Single positivity conditions for spinless fermions on an infinite sawtooth chain

The c are fermion operators, and n = c†c. The number of particles is free. H is the sum of h over all shifts of the site numbers by multiples of 2. Enclose the ground-state energy per cell, e₀, for
  (a) h = −5n₁ − 5n₂ + 3n₁n₂ + 4n₁n₃ + 3n₂n₃ − (c†₁c₂ − c†₁c₃ − c†₂c₃ + h.c.)
  (b) h = −6n₁ − 6n₂ + 4n₁n₂ + 8n₁n₃ + 4n₂n₃ + (c†₁c₂ − c†₁c₃ + c†₂c₃ + h.c.)

Bounds are rounded outwards (lower ones down, upper ones up). Percentages come from the rounded numbers as printed.

(a) H is unchanged by complex conjugation and shifts. Average the ground state over the group that these generate, and write ≃ between operators that then have equal means. Then h ≃ −5n₁ − 5n₂ − 2c†₁c₂ + 2c†₁c₃ + 2c†₂c₃ + 3n₁n₂ + 4n₁n₃ + 3n₂n₃. The aim is to write this as a constant plus positive multiples of operators P with ⟨P⟩ ≥ 0. Below, |A|² is A†A. The standard conditions D, Q and G are A†A for A made of cc, c†c† and c†c, while T1 and T2 are A†A + AA† for ccc and c†cc.

With inequalities on single sites and bonds, the operators are
  P₁ = n₁n₂ (D)
  P₂ = (1 − n₁)(1 − n₂) = 1 − n₁ − n₂ + n₁n₂ (Q)
  P₃ = |n₁(1 − n₂) − c†₁c₂|² = n₁ + n₂ − 2n₁n₂ − (c†₁c₂ + h.c.) ≃ n₁ + n₂ − 2c†₁c₂ − 2n₁n₂
  P₄ = n₁n₃ (D)
  P₅ = (1 − n₁)(1 − n₃) = 1 − n₁ − n₃ + n₁n₃ ≃ 1 − 2n₁ + n₁n₃ (Q)
  P₆ = |n₁(1 − n₃) + c†₁c₃|² = n₁ + n₃ − 2n₁n₃ + (c†₁c₃ + h.c.) ≃ 2n₁ + 2c†₁c₃ − 2n₁n₃
  P₇ = (1 − n₂)(1 − n₃) = 1 − n₂ − n₃ + n₂n₃ ≃ 1 − n₁ − n₂ + n₂n₃ (Q)
  P₈ = |n₂(1 − n₃) + c†₂c₃|² = n₂ + n₃ − 2n₂n₃ + (c†₂c₃ + h.c.) ≃ n₁ + n₂ + 2c†₂c₃ − 2n₂n₃
Then h ≃ 3P₁ + 2P₂ + P₃ + 5P₄ + P₅ + P₆ + 5P₇ + P₈ − 8, so e₀ ≥ −8.

Allowing triangles too, the new operators are
  P₉ = |3n₁(1 − n₂) − c†₁c₂|² = 9n₁ + n₂ − 10n₁n₂ − (3c†₁c₂ + h.c.) ≃ 9n₁ + n₂ − 6c†₁c₂ − 10n₁n₂
  P₁₀ = |n₂(1 − n₃) + 3c†₂c₃|² = n₂ + 9n₃ − 10n₂n₃ + (3c†₂c₃ + h.c.) ≃ 9n₁ + n₂ + 6c†₂c₃ − 10n₂n₃
  P₁₁ = |c₁ − c₂ − c₃|² = n₁ + n₂ + n₃ − (c†₁c₂ + c†₁c₃ − c†₂c₃ + h.c.) ≃ 2n₁ + n₂ − 2c†₁c₂ − 2c†₁c₃ + 2c†₂c₃
  P₁₂ = |c†₁ + 2c†₂ − c†₃|² = 6 − n₁ − 4n₂ − n₃ − (2c†₁c₂ − c†₁c₃ − 2c†₂c₃ + h.c.) ≃ 6 − 2n₁ − 4n₂ − 4c†₁c₂ + 2c†₁c₃ + 4c†₂c₃
  P₁₃ = n₁n₂n₃ + (1 − n₁)(1 − n₂)(1 − n₃) = 1 − n₁ − n₂ − n₃ + n₁n₂ + n₁n₃ + n₂n₃ ≃ 1 − 2n₁ − n₂ + n₁n₂ + n₁n₃ + n₂n₃ (T1)
Then 48h ≃ 66P₄ + 39P₆ + 6P₉ + 6P₁₀ + 4P₁₁ + 13P₁₂ + 204P₁₃ − 282, so e₀ ≥ −47/8 = −5.875.

For an upper bound, take the state (unnormalized; a ket lists its sites' occupations, and its own creation operators stand in the order of those sites), repeated every four sites:
  |1100⟩ + 3|1010⟩ − |1001⟩ − |0110⟩ on sites 4, 5, 6 and 7, with ⟨c†₅c₆⟩ = 1/4, ⟨c†₅c₇⟩ = −1/12, ⟨c†₆c₇⟩ = ⟨c†₄c₅⟩ = −1/4, ⟨n₅n₆⟩ = ⟨n₇⟩ = ⟨n₄n₅⟩ = 1/12, ⟨n₅n₇⟩ = ⟨n₆n₇⟩ = 0, ⟨n₅⟩ = 1/6, ⟨n₆⟩ = 5/6, ⟨n₄⟩ = 11/12
The blocks are created one after another. Between two of them, hopping has mean 0, and densities are independent. For two cells, this gives −2·(1/4) + 2·(−1/12) + 4·(−1/4) = −5/3 from the hopping, 6·(1/12) + 3·(1/12)·(11/12) + 4·(1/12)·(1/6) = 113/144 from the interaction and −5·(1/6) − 5·(5/6) − 5·(1/12) − 5·(11/12) = −10 from the site terms. So per cell ⟨h⟩ = −1567/288 ≤ −5.4409.

Hence −5.875 ≤ e₀ ≤ −5.4409, a gap of 52% of the energy that the trial state gains by hopping (0.833 per cell). A ring of 12 sites gives −5.640 (uncertified).

(b) Average as before. Then h ≃ −6n₁ − 6n₂ + 2c†₁c₂ − 2c†₁c₃ + 2c†₂c₃ + 4n₁n₂ + 8n₁n₃ + 4n₂n₃.

With inequalities on single sites and bonds, the operators are
  P₁ = n₁n₂ (D)
  P₂ = (1 − n₁)(1 − n₂) = 1 − n₁ − n₂ + n₁n₂ (Q)
  P₃ = |n₁(1 − n₂) + c†₁c₂|² = n₁ + n₂ − 2n₁n₂ + (c†₁c₂ + h.c.) ≃ n₁ + n₂ + 2c†₁c₂ − 2n₁n₂
  P₄ = n₁n₃ (D)
  P₅ = (1 − n₁)(1 − n₃) = 1 − n₁ − n₃ + n₁n₃ ≃ 1 − 2n₁ + n₁n₃ (Q)
  P₆ = |n₁(1 − n₃) − c†₁c₃|² = n₁ + n₃ − 2n₁n₃ − (c†₁c₃ + h.c.) ≃ 2n₁ − 2c†₁c₃ − 2n₁n₃
  P₇ = (1 − n₂)(1 − n₃) = 1 − n₂ − n₃ + n₂n₃ ≃ 1 − n₁ − n₂ + n₂n₃ (Q)
  P₈ = |n₂(1 − n₃) + c†₂c₃|² = n₂ + n₃ − 2n₂n₃ + (c†₂c₃ + h.c.) ≃ n₁ + n₂ + 2c†₂c₃ − 2n₂n₃
Then h ≃ 4P₁ + 2P₂ + P₃ + 9P₄ + P₅ + P₆ + 6P₇ + P₈ − 9, so e₀ ≥ −9.

Allowing triangles too, the new operators are
  P₉ = |3n₁(1 − n₂) + c†₁c₂|² = 9n₁ + n₂ − 10n₁n₂ + (3c†₁c₂ + h.c.) ≃ 9n₁ + n₂ + 6c†₁c₂ − 10n₁n₂
  P₁₀ = |n₂(1 − n₃) + 3c†₂c₃|² = n₂ + 9n₃ − 10n₂n₃ + (3c†₂c₃ + h.c.) ≃ 9n₁ + n₂ + 6c†₂c₃ − 10n₂n₃
  P₁₁ = |c₁ + c₂ + c₃|² = n₁ + n₂ + n₃ + (c†₁c₂ + c†₁c₃ + c†₂c₃ + h.c.) ≃ 2n₁ + n₂ + 2c†₁c₂ + 2c†₁c₃ + 2c†₂c₃
  P₁₂ = |c†₁ − 2c†₂ + c†₃|² = 6 − n₁ − 4n₂ − n₃ + (2c†₁c₂ − c†₁c₃ + 2c†₂c₃ + h.c.) ≃ 6 − 2n₁ − 4n₂ + 4c†₁c₂ − 2c†₁c₃ + 4c†₂c₃
  P₁₃ = n₁n₂n₃ + (1 − n₁)(1 − n₂)(1 − n₃) = 1 − n₁ − n₂ − n₃ + n₁n₂ + n₁n₃ + n₂n₃ ≃ 1 − 2n₁ − n₂ + n₁n₂ + n₁n₃ + n₂n₃ (T1)
Then 24h ≃ 90P₄ + 27P₆ + 6P₉ + 6P₁₀ + 4P₁₁ + P₁₂ + 156P₁₃ − 162, so e₀ ≥ −27/4 = −6.75.

For an upper bound, take the state, repeated every four sites:
  |1100⟩ − 4|1010⟩ + |1001⟩ + |0110⟩ on sites 4, 5, 6 and 7, with ⟨c†₅c₆⟩ = ⟨c†₆c₇⟩ = ⟨c†₄c₅⟩ = −4/19, ⟨c†₅c₇⟩ = ⟨n₅n₆⟩ = ⟨n₇⟩ = ⟨n₄n₅⟩ = 1/19, ⟨n₅n₇⟩ = ⟨n₆n₇⟩ = 0, ⟨n₅⟩ = 2/19, ⟨n₆⟩ = 17/19, ⟨n₄⟩ = 18/19
For two cells, this gives 6·(−4/19) − 2·(1/19) = −26/19 from the hopping, 8·(1/19) + 4·(1/19)·(18/19) + 8·(1/19)·(2/19) = 240/361 from the interaction and −6·(2/19) − 6·(17/19) − 6·(1/19) − 6·(18/19) = −12 from the site terms. So per cell ⟨h⟩ = −2293/361 ≤ −6.3518.

Hence −6.75 ≤ e₀ ≤ −6.3518, a gap of 58% of the energy that the trial state gains by hopping (0.684 per cell). A ring of 12 sites gives −6.502.